The best shape of cluster for the t–J–V model on the square bilayer at n = 2/3

Spin-½ electrons move on an infinite two-dimensional lattice with sites A and B in each cell, and the operators c are projected so that no site is doubly occupied. Each cell's bonds, with the far end's cell offset in brackets, are of two types:
  α: A–A(1,0), B–B(1,0), A–A(0,1), B–B(0,1), with t = 1, V = 1, J = 0.4
  β (between the layers): A–B, with t = 0.7, V = 0.7, J = 0.2
Each site has five bonds.

  H = Σ_bonds [−t T_ij + V n_i n_j + J(S_i·S_j − (1/4) n_i n_j)],

with T_ij = Σ_σ (c†_iσ c_jσ + h.c.), n_i = n_i↑ + n_i↓ and S_i the spin at i. There are n = 2/3 electrons per site, or 4/3 per cell, and e is the ground-state energy per site.

Which of these clusters of six sites gives the highest lower bound on e? Sites are named by position, so B10 is site B of cell (1,0).
  (a) A00 B00 A01 A11 A12 B12
  (b) A00 B00 A01 A11 A20 A21
  (c) A01 B01 A02 B10 B11 B12
  (d) A01 A10 A11 B11 A12 A21
  (e) A01 B01 A10 A11 B11 A12
  (f) A00 A01 B01 A02 A10 A11
  (g) A00 A01 B01 B02 A10 A11
  (h) A00 B00 A01 B01 A10 B10
  (i) A00 B00 A01 B01 A10 A11

Bounds are rounded outwards (lower ones down, upper ones up). Gaps come from the printed numbers.

Averaging a ground state over the lattice's symmetries keeps its energy and gives equivalent terms equal means. All sites are equivalent. So if a cluster operator h has the same total coefficient, for each type of term, as one cell of H − μ Σ n_i, then 2e − (4/3)μ = ⟨h⟩, which is at least the lowest level λ of h over all sectors of particle number and Sᶻ. Each bound has its own best μ, and a cluster's means refer to a mixture of the lowest states of h with the right density. A cell has four α bonds and one β bond, so with the sites numbered as listed, equal weights are:
cluster | bonds | shape | weight of a bond (α, β) | of a site
(a) | α 13 34 45, β 12 56 | path | 4/3, 1/2 | 1/3
(b) | α 13 34 46 56, β 12 | path | 1, 1 | 1/3
(c) | α 13 25 45 56, β 12 | tree | 1, 1 | 1/3
(d) | α 13 23 35 36, β 34 | star | 1, 1 | 1/3
(e) | α 14 25 34 46, β 12 45 | 4-ring, two dangling sites | 1, 1/2 | 1/3
(f) | α 12 15 24 26 56, β 23 | 4-ring, two dangling sites | 4/5, 1 | 1/3
(g) | α 12 15 26 34 56, β 23 | 4-ring, two dangling sites | 4/5, 1 | 1/3
(h) | α 13 15 24 26, β 12 34 56 | two 4-rings | 1, 1/3 | 1/3
(i) | α 13 15 24 36 56, β 12 34 | two 4-rings | 4/5, 1/2 | 1/3

Upper bounds come from trial states. Uncorrelated sites, filled at random, have energy 17/18. A Fermi sea with one fixed spin direction on each site (a net spin of 0.33 per site) gives e ≤ 0.1897. Separate strips holding 4/5 of the bonds, in matrix-product states of bond dimension 120, give e ≤ 0.1079. A gap is the distance from a lower bound to 0.1079, relative to the energy 17/18 − 0.1079 ≈ 0.8365 gained over the uncorrelated sites.

Each bound is at its best μ. N lists the particle numbers in one optimal mixture, with uncertified probabilities.
cluster | equal weights | optimized weights | gap | N | seconds
(a) | −1.2558 | −0.7636 | 104% | 4 | 0.1
(b) | −0.9759 | −0.7633 | 104% | 4 | 0.2
(c) | −1.0560 | −0.6442 | 90% | 3 (0.04), 4 (0.92), 5 (0.04) | 0.2
(d) | −0.7651 | −0.3491 | 55% | 2 (0.33), 4 (0.01), 5 (0.66) | <0.1
(e) | −1.0207 | −0.5159 | 75% | 3 (0.239), 4 (0.513), 5 (0.245), others (0.003) | 0.2
(f) | −0.9490 | −0.4784 | 70% | 4 | 0.3
(g) | −0.7664 | −0.5208 | 75% | 3 (0.03), 4 (0.94), 5 (0.03) | 0.3
(h) | −0.9995 | −0.7957 | 108% | 4 | 0.1
(i) | −0.6725 | −0.4840 | 71% | 4 | 0.3

Cluster (d) is best after optimization, while with equal weights (i) is best. More bonds do not settle it: (h) has 7, against 5 in (d). Reweighting helps (e) most, by 0.5048.

The weights of (h), at μ = 4.39, round to
  h = −4(T_13 + T_15 + T_24 + T_26)/4 − 0.28 T_12 − 0.42(T_34 + T_56)/2 + 1.6(S_1·S_3 + S_1·S_5 + S_2·S_4 + S_2·S_6)/4 + 0.18 S_1·S_2 + 0.02(S_3·S_4 + S_5·S_6)/2 + 3.6(n_1 n_3 + n_1 n_5 + n_2 n_4 + n_2 n_6)/4 + 0.44 n_1 n_2 + 0.21(n_3 n_4 + n_5 n_6)/2 − 5.35(n_1 + n_2)/2 − 3.43(n_3 + n_4 + n_5 + n_6)/4.
With 0, 1, 2, … electrons the lowest levels are about 0.00, −3.71, −6.75, −7.21, −7.445, −6.54, −5.36. The proved minimum gives e ≥ [−7.4447 + 4.39 × 4/3]/2 ≥ −0.7957.

The weights of (f), at μ = 4.86, round to
  h = −2.36(T_12 + T_26)/2 − 1.1(T_15 + T_56)/2 − 0.54 T_24 − 0.7 T_23 + 0.87(S_1·S_2 + S_2·S_6)/2 + 0.47(S_1·S_5 + S_5·S_6)/2 + 0.26 S_2·S_4 + 0.2 S_2·S_3 + 2.27(n_1 n_2 + n_2 n_6)/2 − 0.33(n_1 n_5 + n_5 n_6)/2 + 1.66 n_2 n_4 + 0.65 n_2 n_3 − 2.84(n_1 + n_6)/2 − 4.94 n_2 − 0.47 n_3 − 1.16 n_4 − 0.31 n_5.
The levels are about 0.00, −5.76, −7.13, −7.390, −7.437, −7.391, −6.20. The proved minimum gives e ≥ [−7.4368 + 4.86 × 4/3]/2 = −0.4784.

For (d), at μ = 4.38, h is the sum over rows of the coefficient times the average of the operators.
operators | equal share | mean at equal shares (uncertified) | optimized coefficient, rounded
n_i, total −8.76:
  n_1, n_2, n_5, n_6 | 2/3 | 0.68 | −3.36
  n_3 | 1/6 | 0.29 | −4.88
  n_4 | 1/6 | 0.98 | −0.52
The terms that leave no choice add −4(T_13 + T_23 + T_35 + T_36)/4 − 0.7 T_34 + 1.6(S_1·S_3 + S_2·S_3 + S_3·S_5 + S_3·S_6)/4 + 3.6(n_1 n_3 + n_2 n_3 + n_3 n_5 + n_3 n_6)/4 + 0.2 S_3·S_4 + 0.65 n_3 n_4.
The levels are about 0.00, −5.78, −6.535, −6.505, −6.535, −6.539, −5.15. The proved minimum gives e ≥ [−6.5395 + 4.38 × 4/3]/2 ≥ −0.3498. A separate certificate, not shown, has less rounded coefficients, and its own minimum over all particle numbers gives −0.3491. Equal weights let ⟨n_4⟩ exceed ⟨n_3⟩ by 0.69, and the optimum brings both to about 0.67.

The gap 0.4570 of (d) splits among the terms of H by the difference of their uncertified means:
term | coefficient per site | mean in the bound | in the best trial state | part of the gap
T_ij on α bonds | −2 | 0.4740 | 0.3012 | 0.346
T_ij on β bonds | −0.35 | 0.3119 | 0.2716 | 0.014
S_i·S_j on α bonds | 0.8 | −0.1139 | −0.0712 | 0.034
n_i n_j on α bonds | 1.8 | 0.3747 | 0.4075 | 0.059
S_i·S_j on β bonds | 0.1 | −0.0318 | −0.0602 | −0.003
n_i n_j on β bonds | 0.325 | 0.3942 | 0.4150 | 0.007

Two shapes can share H, each adding its own λ. Pairing (d) with (a), (b), (c), (e), (f), (g), (h) or (i) gains nothing at this precision.

Result: −0.3491 ≤ e ≤ 0.1079, a gap of 55%. The lower bound comes from the separate certificate for cluster (d). The best mean-field energy found, 0.1897, is too high by 0.0818 to 0.5388.

With J and V set to zero, the optimized bounds become (a) −1.3571, (b) −1.3568, (c) −1.3159, (d) −1.0913, (e) −1.2153, (f) −1.1971, (g) −1.2487, (h) −1.3646 and (i) −1.2199, so the lead is unchanged.